A waveguide of width 4 with three bulges

x | 0 | 1 | 3 | 6 | 10 | 12 | 13 | 16 | 18 | 20 | 26
ceiling | 4 | 6 | 7 | 5 | 3 | 4 | 5 | 2 | 3 | 5 | 4
floor | 0 | 0 | 0 | 0 | 0 | 0 | 0 | 0 | 0 | 0 | 0

Two hard walls run straight between these heights, and level beyond them. Bound the eigenvalues λₙ of −∇² below the continuum.

Bounds are rounded outwards (lower ones down, upper ones up), and all levels with the potential V are rounded down. Gaps and percentages come from the printed numbers.

The continuum's edge is π²/16 = 0.6168503. A cross-section of width w costs at least V = π²/w², so the lowest level of −f″ + Vf is a lower bound. Trial states f(x) times the local transverse ground state instead see W = V + (π²(a² + ab + b²)/3 + (a − b)²/4)/w², where a and b are the floor's and ceiling's slopes. So every level of −f″ + Wf is an upper bound (Born–Huang).

x | w | a, b | Ww²
0 to 1 | 4 to 6 | 0, 2 | 7π²/3 + 1 = 24.03
1 to 3 | 6 to 7 | 0, 1/2 | 13π²/12 + 1/16 = 10.75
3 to 6 | 7 to 5 | 0, −2/3 | 31π²/27 + 1/9 = 11.44
6 to 10 | 5 to 3 | 0, −1/2 | 13π²/12 + 1/16 = 10.75
10 to 12 | 3 to 4 | 0, 1/2 | 13π²/12 + 1/16 = 10.75
12 to 13 | 4 to 5 | 0, 1 | 4π²/3 + 1/4 = 13.41
13 to 16 | 5 to 2 | 0, −1 | 4π²/3 + 1/4 = 13.41
16 to 18 | 2 to 3 | 0, 1/2 | 13π²/12 + 1/16 = 10.75
18 to 20 | 3 to 5 | 0, 1 | 4π²/3 + 1/4 = 13.41
20 to 26 | 5 to 4 | 0, −1/6 | 109π²/108 + 1/144 = 9.968

At the energy edge − κ², the solution that decays on the left starts with f′/f = κ. By Sturm, a level lies lower exactly if f has a node or ends with f′/f < −κ. In unit steps, integrate with each step's least V at κ = 0.54, and with its largest W at κ = 0.37. The integration carries unrounded values.

to x | w there | least V | f′/f | largest W | f′/f
1 | 6 | 0.274 | 0.315 | 1.502 | 0.894
2 | 13/2 | 0.234 | 0.166 | 0.299 | 0.359
3 | 7 | 0.201 | 0.032 | 0.255 | 0.083
4 | 19/3 | 0.201 | −0.094 | 0.285 | −0.115
5 | 17/3 | 0.246 | −0.195 | 0.356 | −0.278
6 | 5 | 0.307 | −0.264 | 0.458 | −0.417
7 | 9/2 | 0.395 | −0.265 | 0.531 | −0.621
8 | 4 | 0.487 | −0.148 | 0.672 | −1.057
9 | 7/2 | 0.617 | 0.136 | 0.878 | −11.1
10 | 3 | 0.806 | 0.494 | 1.195 | node
11 | 7/2 | 0.806 | 0.637 | 1.195 | –
12 | 4 | 0.617 | 0.571 | 0.878 | –
13 | 5 | 0.395 | 0.410 | 0.838 | –
14 | 4 | 0.395 | 0.341 | 0.838 | –
15 | 3 | 0.617 | 0.463 | 1.490 | –
16 | 2 | 1.097 | 0.789 | 3.352 | –
17 | 5/2 | 1.579 | 1.079 | 2.689 | –
18 | 3 | 1.097 | 0.910 | 1.721 | –
19 | 4 | 0.617 | 0.642 | 1.490 | –
20 | 5 | 0.395 | 0.436 | 0.838 | –
21 | 29/6 | 0.395 | 0.354 | 0.427 | –
22 | 14/3 | 0.422 | 0.334 | 0.458 | –
23 | 9/2 | 0.453 | 0.346 | 0.492 | –
24 | 13/3 | 0.487 | 0.376 | 0.531 | –
25 | 25/6 | 0.526 | 0.417 | 0.574 | –
26 | 4 | 0.568 | 0.463 | 0.623 | –

The first ends above −0.54 with no node, so no level is below 0.3252. The second has a node, so λ₁ ≤ 0.4800. These and finer steps give these levels, where with V only the first is a bound:

step | levels with V | with W
1 | 0.3336, 0.5319, 0.5821 | 0.4769, 0.6006
1/4 | 0.3550, 0.5516, 0.61160 | 0.4357, 0.5829
1/32 | 0.3623, 0.5576, 0.616642 | 0.4257, 0.5776

Cutting off a lead 1.5 widths down with a Robin wall of coefficient κ leaves a tail that costs at least its threshold minus κ². So λₙ is at least the smaller of that and the cut region's n-th level, which finite elements bound by Lehmann–Goerisch. The same functions, with tails that decay at the rate κ, give upper bounds. Binding is the edge minus the upper bound.

n | κ | lower | upper | binding/edge | gap/binding
1 | 0.4616 | 0.403676 | 0.403678 | 34.6% | 0.00094%
2 | 0.2109 | 0.572361 | 0.572362 | 7.21% | 0.0022%

Neumann cuts at x = 0 and 26 leave level 3 at or above 0.6769, so exactly two levels lie below the edge. Of the binding energies of the first two, in steps of 1/32, V gives 119% and 133%, and W gives 90% and 88%. The stepped V also has one spurious level.